A sum of squares for three coupled anharmonic coordinates

A particle in three dimensions has H = −∇² + V with V = x⁴ + 9x²y² + 2y⁴ + 2y²z² − 4x²z + 9z² (ħ²/2m = 1). E₀ is its lowest energy. Enclose E₀ between a sum of squares and a Gaussian.

Bounds are rounded outwards (lower ones down, upper ones up). Gaps and percentages come from the rounded numbers as printed.

For any real vector field W, H = ΣAᵢ†Aᵢ + U with Aᵢ = ∂ᵢ + Wᵢ and U = V + div W − |W|². So E₀ ≥ min U.

W = (x, y, z) has div W = 3 and |W|² = x² + y² + z², so
  U = x⁴ + 9x²y² + 2y⁴ + 2y²z² − 4x²z − x² − y² + 8z² + 3
    = (x² + y²/2 − 2z − 1/2)² + (7/4)(y² + 4z/7 − 1/7)² + 8x²y² + 2y²z² + (24/7)(z − 1/4)² + 5/2
and E₀ ≥ 5/2 = 2.5.

W = (2x/3, 4y/3, 2z) has div W = 4 and |W|² = 4x²/9 + 16y²/9 + 4z², so
  U = x⁴ + 9x²y² + 2y⁴ + 2y²z² − 4x²z − 4x²/9 − 16y²/9 + 5z² + 4
    = (x² + y²/2 − 2z − 2/9)² + (7/4)(y² + 4z/7 − 4/9)² + 8x²y² + 2y²z² + 3z²/7 + 292/81
and E₀ ≥ 292/81 > 3.60.

W = (x, 4y/3, 3z − 2x²/3) has div W = 16/3 and |W|² = 4x⁴/9 − 4x²z + x² + 16y²/9 + 9z², so
  U = 5x⁴/9 + 9x²y² + 2y⁴ + 2y²z² − x² − 16y²/9 + 16/3
    = (5/9)(x² + 9y²/5 − 9/10)² + (1/5)(y² + 1/18)² + 7x²y² + 2y²z² + 791/162
and E₀ ≥ 791/162 > 4.88.

Upper bound. Let ψ² be Gaussian with variances (α, β, δ) and mean (0, 0, z₀), so that its kinetic energy is 1/(4α) + 1/(4β) + 1/(4δ). Here ⟨V⟩ = 3α² + 9αβ + 6β² + 2z₀²β + 2βδ − 4z₀α + 9z₀² + 9δ. With α = 1/4, β = 1/4, δ = 1/6 and z₀ = 1/20, E₀ ≤ (1 + 1 + 3/2) + (3/16 + 9/16 + 3/8 + 203/2400 − 1/20 + 609/400) = 14837/2400 < 6.19.

So 4.88 ≤ E₀ ≤ 6.19, a gap of 22% of the zero-point energy. Numerically (uncertified) E₀ ≈ 6.051. On the same scale the lower bounds 2.50, 3.60 and 4.88 miss it by 59%, 41% and 19%, and the upper by 2.3%.